# A lower bound on the energy of every unrestricted Hartree–Fock determinant with a given spin projection: 6 electrons in 5 orbitals of the molecule CCC(C)(N)O

The molecule C₄H₁₁NO (SMILES CCC(C)(N)O, with its heavy atoms numbered from the left). Bond lengths in Å: C3–N 1.44; N–H15 1.01. We keep 6 electrons in 5 localized RHF/6-31G orbitals, and freeze the other 44. Filled in the mean field: 1 = σ(C3–N), 2 = σ(N–H15), 3 = sp(N). Empty: 4 = σ*(N–H15), 5 = σ*(C3–N). Only the repulsion integrals that round to at least 20 millihartree in size are kept, and the mean field of the others is included in h.

H = Σ h_pq E_pq + ½ Σ (pq|rs) (E_pq E_rs − δ_qr E_ps), where E_pq = a†_p↑ a_q↑ + a†_p↓ a_q↓. It is defined by these rounded integrals, in units of 10 millihartree, with h_pq = h_qp and (pq|rs) = (qp|rs) = (rs|pq). Any others are zero.
h11 = −352, h22 = −349, h33 = −319, h44 = −242, h55 = −240, h12 = −22, h13 = −12, h14 = −2, h15 = 50, h23 = −12, h24 = −51, h25 = 7, h34 = −1, h35 = 1, h45 = −3
(11|11) = 75, (11|22) = 48, (11|33) = 52, (11|44) = 45, (11|55) = 68, (22|22) = 75, (22|33) = 52, (22|44) = 68, (22|55) = 46, (33|33) = 71, (33|44) = 50, (33|55) = 50, (44|44) = 67, (44|55) = 44, (55|55) = 67
(12|12) = 2, (13|13) = 4, (14|14) = 2, (15|15) = 17, (23|23) = 4, (24|24) = 17, (25|25) = 2, (34|34) = 3, (35|35) = 3, (45|45) = 2
(11|12) = 3, (11|15) = −4, (11|24) = 12, (11|25) = −3, (11|34) = −2, (11|35) = −3, (22|12) = 3, (22|14) = 3, (22|15) = −12, (22|24) = 5, (22|34) = 3, (22|35) = 2, (33|13) = 4, (33|14) = −2, (33|15) = −13, (33|23) = 4, (33|24) = 14, (33|45) = 3, (44|12) = 2, (44|14) = 2, (44|15) = −11, (44|34) = 2, (55|12) = 2, (55|24) = 12, (55|25) = −3, (55|35) = −2
(12|14) = 2, (12|25) = −2, (12|45) = −2, (13|15) = −2, (13|35) = −2, (14|45) = −2, (15|24) = −6, (23|34) = 3, (25|45) = 2

Proved bounds are rounded outwards, and the gaps between them come from the printed numbers. Means, estimates and other approximate numbers below are rounded one at a time, so a list of them can miss its exact total in the last digit, and one that shows as zero may just be small.

Let E be the lowest energy of any single determinant with three up and three down electrons, whose orbitals are real combinations of these and may differ between the spins. A self-consistent field calculation finds only a stationary point. The aim is to prove how far below it the global minimum can be.

## The energy as a quadratic polynomial

A determinant is described by a density matrix γ for each spin, which is symmetric, has γ² = γ, and has the number of electrons as its trace. The mean-field determinant |22200⟩ has the energy −1231. If δ↑ and δ↓ are the changes in γ from it, and δ is their sum, the energy changes by exactly
Σ_σ tr F_σ δ_σ + ½ Σ (pq|rs) δ_pq δ_rs − ½ Σ_σ Σ (pr|qs) δ_σpq δ_σrs.
Its Fock matrix F_σpq = h_pq + Σ (pq|rs)(γ↑ + γ↓)_rs − Σ (pr|qs) γ_σrs is
for both spins: F11 = −83, F22 = −80, F33 = −48, F44 = 62, F55 = 66, F12 = −16, F13 = −8, F23 = −8, F24 = 1, F25 = 1, F34 = 1, F35 = 1, F45 = 3
The exchange term makes this polynomial non-convex. But we may add Σ_σ tr Λ_σ (γ_σ² − γ_σ) for any symmetric matrices Λ, as that is zero for every determinant. It adds tr Λ δ² to the quadratic part. If that makes it positive definite, completing the square gives a lower bound. We settle for the first such bound that comes within 2 millihartree of our upper bound, if one does.

## The natural multipliers

To cancel the linear terms among the filled orbitals and among the empty ones, take Λ = γ (μ − F) γ + (1 − γ)(F − μ)(1 − γ), where μ is free because the trace of δ_σ is zero. That leaves only the elements of F between filled and empty orbitals, which vanish at a stationary point. Choose μ to make the quadratic part as positive as possible:
for both spins, μ = 7: Λ11 = 90, Λ22 = 87, Λ33 = 55, Λ44 = 55, Λ55 = 59, Λ12 = 16, Λ13 = 8, Λ23 = 8, Λ45 = 3

Two kinds of change are most likely to make the quadratic part negative, because they move the two spins oppositely and so cost no Coulomb energy. Let Δ = F_aa − F_ii, averaged over the spins that move. Rotating a filled orbital i towards an empty one a, with δ↑_ia = −δ↓_ia = x, gives 2x² (Δ − (ii|aa) − (ia|ia)). Moving occupation, with δ↑_aa = −δ↑_ii = −δ↓_aa = δ↓_ii = x, gives 2x² (Δ − ½ (ii|ii) − ½ (aa|aa) + (ia|ia)).

| i → a | Δ | bracket for rotating | bracket for moving occupation |
| --- | --- | --- | --- |
| 1 → 4 | 145 | 98 | 76 |
| 1 → 5 | 149 | 64 | 95 |
| 2 → 4 | 142 | 57 | 88 |
| 2 → 5 | 146 | 98 | 77 |
| 3 → 4 | 110 | 57 | 44 |
| 3 → 5 | 114 | 61 | 48 |

An exact Cholesky factorization shows that the quadratic part is positive definite on traceless δ↑ and δ↓. Its lowest eigenvalue, for tr δ↑² + tr δ↓² = 1, is about 20. Completing the square on the linear terms that remain puts the polynomial's minimum at most 0.09 below −1231, so E ≥ −1231.09.

Going downhill numerically from 40 random starts gets only about 0.085 below the mean field, so we keep the mean-field determinant.

## What correlation adds

Let E′ be the lowest energy of any state of 6 electrons.

H is small enough to diagonalize numerically, so we use the ground state and its energy to choose a short trial state, allowing up to six configurations and 20 determinants in all. For an upper bound, mix these configurations, where |↑↑2↓↓⟩ means a†_1↑ a†_2↑ a†_3↑ a†_3↓ a†_4↓ a†_5↓ acting on the vacuum, and so on:
φ1 = |22200⟩
φ2 = |20220⟩
φ3 = |02202⟩
φ4 = |↑↑2↓↓⟩ − |↑↓2↑↓⟩ − |↓↑2↓↑⟩ + |↓↓2↑↑⟩
The determinant |22200⟩ has the energy −2·352 − 2·349 − 2·319 + 75 + 75 + 71 + 4·48 + 4·52 + 4·52 − 2·2 − 2·4 − 2·4 = −1231. By the Slater–Condon rules, the lower triangle of ⟨φi|H + 1231|φj⟩ is
φ1: 0
φ2: 17, 188
φ3: 17, 0, 202
φ4: −24, −20, −20, 896
Take ψ′ = 50 φ1 − 4 φ2 − 4 φ3 + φ4. Then ⟨ψ′|H + 1231|ψ′⟩ = −8544 and ⟨ψ′|ψ′⟩ = 2536, so E′ ≤ −1231 − 8544/2536 ≤ −1234.36.

So no such determinant comes within 3.27 of the true energy.

## Result

So −1231.09 ≤ E ≤ −1231.00 is proved for this Hamiltonian. No such determinant is more than 0.09 below the mean-field one.

# The same method for 6 electrons in 5 orbitals of the molecule CCC(C)(N)O with its C3–N bond stretched to 2.55 Å

The molecule C₄H₁₁NO (SMILES CCC(C)(N)O, with its heavy atoms numbered from the left), with its C3–N bond stretched from 1.44 to 2.55 Å. Bond lengths in Å: N–H15 1.01. We keep 6 electrons in 5 localized RHF/6-31G orbitals, and freeze the other 44. Filled in the mean field: 1 = σ(C3–N), 2 = σ(N–H15), 3 = sp(N). Empty: 4 = σ*(N–H15), 5 = σ*(C3–N). Only the repulsion integrals that round to at least 20 millihartree in size are kept, and the mean field of the others is included in h.

H = Σ h_pq E_pq + ½ Σ (pq|rs) (E_pq E_rs − δ_qr E_ps), where E_pq = a†_p↑ a_q↑ + a†_p↓ a_q↓. It is defined by these rounded integrals, in units of 10 millihartree, with h_pq = h_qp and (pq|rs) = (qp|rs) = (rs|pq). Any others are zero.
h11 = −244, h22 = −331, h33 = −307, h44 = −225, h55 = −196, h12 = −9, h13 = −10, h14 = −4, h15 = 65, h23 = −20, h24 = −47, h25 = 3, h34 = −6, h35 = 4, h45 = −1
(11|11) = 46, (11|22) = 41, (11|33) = 44, (11|44) = 38, (11|55) = 44, (22|22) = 76, (22|33) = 51, (22|44) = 68, (22|55) = 34, (33|33) = 76, (33|44) = 49, (33|55) = 38, (44|44) = 66, (44|55) = 33, (55|55) = 49
(12|12) = 3, (13|13) = 4, (14|14) = 2, (15|15) = 17, (23|23) = 3, (24|24) = 17, (25|25) = 2, (34|34) = 3, (35|35) = 3
(11|12) = 2, (11|13) = 3, (11|15) = −5, (11|24) = 8, (11|25) = −2, (11|35) = −2, (22|14) = 2, (22|15) = −15, (22|23) = 2, (22|24) = 5, (22|34) = 4, (33|15) = −17, (33|23) = 3, (33|24) = 14, (33|45) = 2, (44|14) = 2, (44|15) = −14, (44|34) = 3, (55|13) = 2, (55|15) = 4, (55|24) = 7, (55|35) = −2
(12|25) = −2, (13|35) = −3, (15|24) = −6, (23|24) = 2, (23|34) = 2

Let E be the lowest energy of any single determinant with three up and three down electrons, whose orbitals are real combinations of these and may differ between the spins.

## The energy as a quadratic polynomial

The mean-field determinant |22200⟩ has the energy −1042.
Its Fock matrix F_σpq = h_pq + Σ (pq|rs)(γ↑ + γ↓)_rs − Σ (pr|qs) γ_σrs is
for both spins: F11 = −35, F22 = −77, F33 = −48, F44 = 63, F55 = 14, F12 = −7, F13 = −7, F15 = 1, F23 = −15, F25 = −1, F45 = 3

## The natural multipliers

Choose μ to make the quadratic part as positive as possible:
for both spins, μ = −9: Λ11 = 26, Λ22 = 68, Λ33 = 39, Λ44 = 72, Λ55 = 23, Λ12 = 7, Λ13 = 7, Λ23 = 15, Λ45 = 3

| i → a | Δ | bracket for rotating | bracket for moving occupation |
| --- | --- | --- | --- |
| 1 → 4 | 98 | 58 | 44 |
| 1 → 5 | 49 | −12 | 18.5 |
| 2 → 4 | 140 | 55 | 86 |
| 2 → 5 | 91 | 55 | 30.5 |
| 3 → 4 | 111 | 59 | 43 |
| 3 → 5 | 62 | 21 | 2.5 |

Here the quadratic part isn't positive. Its lowest eigenvalue, for tr δ↑² + tr δ↓² = 1, is about −8.6. For example, with the nonzero elements
δ↑15 = 1, δ↓15 = −1
it is −24. Either there is a lower determinant, or these multipliers are too weak to show that there isn't.

## A lower determinant

Going downhill numerically from 40 random starts, and keeping the lowest result, leads to these orbitals, as unnormalized combinations of orbitals 1 to 5:
for spin up: (1, 0, 0, 0.02, −0.45), (0, 1, 0, 0, 0.04) and (0, 0, 1, 0, 0.04)
for spin down: (1, 0, 0, −0.02, 0.51), (0, 1, 0, 0.01, −0.02) and (0, 0, 1, 0, −0.14)
Its occupations are about (1.63, 2.00, 1.98, 0.00, 0.39), and its mean of S² is about 0.62. Evaluating its energy exactly gives E ≤ −1044.50, which is about 2.50 below the mean field.

Its Fock matrix, which the working uses unrounded, has these elements, apart from any that round to zero:
for spin up: F11 = −34.1, F22 = −81.8, F33 = −53.5, F44 = 60.4, F55 = 14.6, F12 = −8.4, F13 = −6.6, F14 = −0.7, F15 = 26.7, F23 = −15, F24 = −0.5, F25 = −1.1, F34 = −0.1, F35 = −0.9, F45 = 3.3
for spin down: F11 = −25.8, F22 = −78.9, F33 = −47.8, F44 = 60.6, F55 = 6.1, F12 = −7, F13 = −9.8, F14 = 0.4, F15 = −20.4, F23 = −14.9, F24 = −1.3, F25 = 0.4, F34 = 0.3, F35 = 4.3, F45 = 3.2

With the same rule for Λ about this determinant, the best choice is μ = −11 for spin up and μ = −6 for spin down.

The quadratic part's lowest eigenvalue is then about −2.4, which isn't enough.

## Using the limits on the occupations

So far nothing says directly that each occupation lies between 0 and 1. The term (pp|pp) δ↑_pp δ↓_pp can then be negative even for a filled or an empty orbital, by taking one spin's occupation outside that range. But γ↑_pp γ↓_pp and (1 − γ↑_pp)(1 − γ↓_pp) are nonnegative, so we may subtract multiples of them, which cancels part of that term. Tuning for the most positive quadratic part, with a penalty on large multiples, and then rounding, subtract
14(1 − γ↑33)(1 − γ↓33) + 44 γ↑55 γ↓55

With the same rule for Λ about this determinant, the best choice is μ = −12 for spin up and μ = −13 for spin down.

The quadratic part's lowest eigenvalue is then about −1.5, which isn't enough.

## Tuning all the multipliers

Large enough multipliers always make the quadratic part positive, but they leave a linear term, and completing the square then costs something. Tuning all the multipliers numerically for the best bound, with a safety margin so that the quadratic part stays positive when they are rounded, gives
for spin up: Λ11 = 37.5, Λ22 = 70.9, Λ33 = 41.1, Λ44 = 70.1, Λ55 = 26.8, Λ12 = 7.3, Λ13 = 5.6, Λ15 = 1.7, Λ23 = 14.9, Λ25 = −1.3, Λ34 = −0.9, Λ35 = 0.8, Λ45 = 3
for spin down: Λ11 = 37.8, Λ22 = 70.5, Λ33 = 40.6, Λ44 = 70.8, Λ55 = 28.4, Λ12 = 7.4, Λ13 = 5.8, Λ14 = −0.3, Λ15 = 2.4, Λ23 = 14.9, Λ24 = −0.1, Λ25 = −0.7, Λ34 = −1.2, Λ35 = 1.3, Λ45 = 3
and, in place of any earlier ones, the nonnegative products to subtract are 40.6(1 − γ↑22)(1 − γ↓22) + 48.4(1 − γ↑33)(1 − γ↓33).

An exact Cholesky factorization shows that the quadratic part is positive definite on traceless δ↑ and δ↓. Its lowest eigenvalue, for tr δ↑² + tr δ↓² = 1, is about 0.15. Completing the square on the linear terms that remain puts the polynomial's minimum at most 1.34 below −1044.5, so E ≥ −1045.84.

That leaves room for a lower determinant, so we try 260 more random starts, but they do no better than the first 40.

## What correlation adds

Let E′ be the lowest energy of any state of 6 electrons.

H is small enough to diagonalize numerically, so we use the ground state and its energy to choose a short trial state, allowing up to six configurations and 20 determinants in all. For an upper bound, mix these configurations, where |↑220↓⟩ means a†_1↑ a†_2↑ a†_2↓ a†_3↑ a†_3↓ a†_5↓ acting on the vacuum, and so on:
φ1 = |22200⟩
φ2 = |02202⟩
φ3 = |20220⟩
φ4 = |↑↑2↓↓⟩ − |↑↓2↑↓⟩ − |↓↑2↓↑⟩ + |↓↓2↑↑⟩
φ5 = |00222⟩
φ6 = |↑220↓⟩ − |↓220↑⟩
The determinant |22200⟩ has the energy −2·244 − 2·331 − 2·307 + 46 + 76 + 76 + 4·41 + 4·44 + 4·51 − 2·3 − 2·4 − 2·3 = −1042. By the Slater–Condon rules, the lower triangle of ⟨φi|H + 1042|φj⟩ is
φ1: 0
φ2: 17, 51
φ3: 17, 0, 184
φ4: −24, −24, −24, 590
φ5: 0, 17, 17, −24, 245
φ6: 2, 20, 0, −4, 0, 78
Take ψ′ = 50 φ1 − 15 φ2 − 4 φ3 + φ4 + φ5 + 2 φ6. Then ⟨ψ′|H + 1042|ψ′⟩ = −19732 and ⟨ψ′|ψ′⟩ = 2754, so E′ ≤ −1042 − 19732/2754 ≤ −1049.16.

So no such determinant comes within 3.32 of the true energy.

## Result

So −1045.84 ≤ E ≤ −1044.50 is proved for this Hamiltonian. No such determinant is more than 1.34 below the one that was found.

# The same method for 6 electrons in 5 orbitals of the molecule CCC(C)(N)O with its C3–N bond stretched to 3.05 Å

The molecule C₄H₁₁NO (SMILES CCC(C)(N)O, with its heavy atoms numbered from the left), with its C3–N bond stretched from 1.44 to 3.05 Å. Bond lengths in Å: N–H15 1.01. We keep 6 electrons in 5 localized RHF/6-31G orbitals, and freeze the other 44. Filled in the mean field: 1 = σ(C3–N), 2 = σ(N–H15), 3 = sp(N). Empty: 4 = σ*(N–H15), 5 = σ*(C3–N). Only the repulsion integrals that round to at least 20 millihartree in size are kept, and the mean field of the others is included in h.

H = Σ h_pq E_pq + ½ Σ (pq|rs) (E_pq E_rs − δ_qr E_ps), where E_pq = a†_p↑ a_q↑ + a†_p↓ a_q↓. It is defined by these rounded integrals, in units of 10 millihartree, with h_pq = h_qp and (pq|rs) = (qp|rs) = (rs|pq). Any others are zero.
h11 = −227, h22 = −326, h33 = −305, h44 = −223, h55 = −178, h12 = −6, h13 = −7, h14 = −3, h15 = 70, h23 = −21, h24 = −46, h34 = −5, h35 = 3, h45 = −1
(11|11) = 42, (11|22) = 39, (11|33) = 43, (11|44) = 37, (11|55) = 39, (22|22) = 75, (22|33) = 51, (22|44) = 68, (22|55) = 31, (33|33) = 76, (33|44) = 49, (33|55) = 34, (44|44) = 66, (44|55) = 30, (55|55) = 46
(12|12) = 3, (13|13) = 4, (15|15) = 17, (23|23) = 3, (24|24) = 17, (25|25) = 2, (34|34) = 3, (35|35) = 3
(11|12) = 2, (11|13) = 2, (11|15) = −6, (11|24) = 8, (11|35) = −2, (22|14) = 2, (22|15) = −17, (22|23) = 2, (22|24) = 5, (22|34) = 4, (33|15) = −18, (33|23) = 3, (33|24) = 14, (33|34) = −2, (33|45) = 2, (44|15) = −15, (44|34) = 3, (55|15) = 5, (55|24) = 6
(12|25) = −2, (13|35) = −3, (15|24) = −6, (23|24) = 2, (23|34) = 2

Let E be the lowest energy of any single determinant with three up and three down electrons, whose orbitals are real combinations of these and may differ between the spins.

## The energy as a quadratic polynomial

The mean-field determinant |22200⟩ has the energy −1011.
Its Fock matrix F_σpq = h_pq + Σ (pq|rs)(γ↑ + γ↓)_rs − Σ (pr|qs) γ_σrs is
for both spins: F11 = −28, F22 = −77, F33 = −48, F44 = 65, F55 = 8, F12 = −4, F13 = −5, F14 = 1, F15 = −1, F23 = −16, F24 = 1, F34 = −1, F35 = −1, F45 = 3

## The natural multipliers

Choose μ to make the quadratic part as positive as possible:
for both spins, μ = −14: Λ11 = 14, Λ22 = 63, Λ33 = 34, Λ44 = 79, Λ55 = 22, Λ12 = 4, Λ13 = 5, Λ23 = 16, Λ45 = 3

| i → a | Δ | bracket for rotating | bracket for moving occupation |
| --- | --- | --- | --- |
| 1 → 4 | 93 | 56 | 39 |
| 1 → 5 | 36 | −20 | 9 |
| 2 → 4 | 142 | 57 | 88.5 |
| 2 → 5 | 85 | 52 | 26.5 |
| 3 → 4 | 113 | 61 | 45 |
| 3 → 5 | 56 | 19 | −2 |

Here the quadratic part isn't positive. Its lowest eigenvalue, for tr δ↑² + tr δ↓² = 1, is about −12. For example, with the nonzero elements
δ↑15 = 1, δ↓15 = −1
it is −40. Either there is a lower determinant, or these multipliers are too weak to show that there isn't.

## A lower determinant

Going downhill numerically from 40 random starts, and keeping the lowest result, leads to these orbitals, as unnormalized combinations of orbitals 1 to 5:
for spin up: (1, 0, 0, 0.01, −0.53), (0, 1, 0, 0.01, 0.02) and (0, 0, 1, 0.01, 0.05)
for spin down: (1, 0, 0, −0.05, 0.81), (0, 1, 0, 0.01, −0.01) and (0, 0, 1, 0.02, −0.2)
Its occupations are about (1.39, 2.00, 1.97, 0.00, 0.63), and its mean of S² is about 0.86. Evaluating its energy exactly gives E ≤ −1017.46, which is about 6.46 below the mean field.

Its Fock matrix, which the working uses unrounded, has these elements, apart from any that round to zero:
for spin up: F11 = −29.2, F22 = −85.7, F33 = −58.6, F44 = 58.5, F55 = 11.1, F12 = −4.9, F13 = −5.3, F14 = 0.7, F15 = 28.9, F23 = −16.1, F24 = −1.4, F25 = −0.3, F34 = −1.4, F35 = −2, F45 = 3.1
for spin down: F11 = −14.8, F22 = −82, F33 = −51.5, F44 = 58.4, F55 = −3.5, F12 = −4.7, F13 = −10.1, F14 = 1.6, F15 = −22.8, F23 = −16.1, F24 = −1.3, F25 = 0.3, F34 = −1.4, F35 = 5.4, F45 = 3.4

With the same rule for Λ about this determinant, the best choice is μ = −15 for spin up and μ = −10 for spin down.

The quadratic part's lowest eigenvalue is then about −1.4, which isn't enough.

## Using the limits on the occupations

Tuning for the most positive quadratic part, with a penalty on large multiples, and then rounding, subtract
45 γ↑55 γ↓55

With the same rule for Λ about this determinant, the best choice is μ = −15 for spin up and μ = −12 for spin down.

The quadratic part's lowest eigenvalue is then about −0.56, which isn't enough.

## Tuning all the multipliers

Tuning all the multipliers numerically for the best bound, with a safety margin so that the quadratic part stays positive when they are rounded, gives
for spin up: Λ11 = 32.4, Λ22 = 71.2, Λ33 = 43, Λ44 = 71, Λ55 = 27.1, Λ12 = 4.4, Λ13 = 4.2, Λ14 = 1.2, Λ15 = 1.6, Λ23 = 16.2, Λ24 = 0.1, Λ25 = −0.6, Λ34 = −0.2, Λ35 = 0.4, Λ45 = 2.9
for spin down: Λ11 = 30.5, Λ22 = 69.7, Λ33 = 41.5, Λ44 = 72.2, Λ55 = 32, Λ12 = 4.6, Λ13 = 4.7, Λ14 = 1.1, Λ15 = 2, Λ23 = 16.1, Λ24 = 0.1, Λ25 = −0.3, Λ34 = −0.2, Λ35 = 1.2, Λ45 = 2.7
and, in place of any earlier ones, the nonnegative products to subtract are 48.1(1 − γ↑33)(1 − γ↓33) + 68.9 γ↑44 γ↓44.

An exact Cholesky factorization shows that the quadratic part is positive definite on traceless δ↑ and δ↓. Its lowest eigenvalue, for tr δ↑² + tr δ↓² = 1, is about 0.15. Completing the square on the linear terms that remain puts the polynomial's minimum at most 1.34 below −1017.46, so E ≥ −1018.80.

That leaves room for a lower determinant, so we try 260 more random starts, but they do no better than the first 40.

## What correlation adds

Let E′ be the lowest energy of any state of 6 electrons.

H is small enough to diagonalize numerically, so we use the ground state and its energy to choose a short trial state, allowing up to six configurations and 20 determinants in all. For an upper bound, mix these configurations, where |↑220↓⟩ means a†_1↑ a†_2↑ a†_2↓ a†_3↑ a†_3↓ a†_5↓ acting on the vacuum, and so on:
φ1 = |22200⟩
φ2 = |02202⟩
φ3 = |20220⟩
φ4 = |↑220↓⟩ − |↓220↑⟩
φ5 = |00222⟩
φ6 = |↑↑2↓↓⟩ − |↑↓2↑↓⟩ − |↓↑2↓↑⟩ + |↓↓2↑↑⟩
The determinant |22200⟩ has the energy −2·227 − 2·326 − 2·305 + 42 + 75 + 76 + 4·39 + 4·43 + 4·51 − 2·3 − 2·4 − 2·3 = −1011. By the Slater–Condon rules, the lower triangle of ⟨φi|H + 1011|φj⟩ is
φ1: 0
φ2: 17, 38
φ3: 17, 0, 187
φ4: −2, 20, 0, 62
φ5: 0, 17, 17, 0, 227
φ6: −24, −24, −24, −4, −24, 558
Take ψ′ = 50 φ1 − 21 φ2 − 4 φ3 + 6 φ4 + 2 φ5 + φ6. Then ⟨ψ′|H + 1011|ψ′⟩ = −28336 and ⟨ψ′|ψ′⟩ = 3037, so E′ ≤ −1011 − 28336/3037 ≤ −1020.33.

So no such determinant comes within 1.53 of the true energy.

## Result

So −1018.80 ≤ E ≤ −1017.46 is proved for this Hamiltonian. No such determinant is more than 1.34 below the one that was found.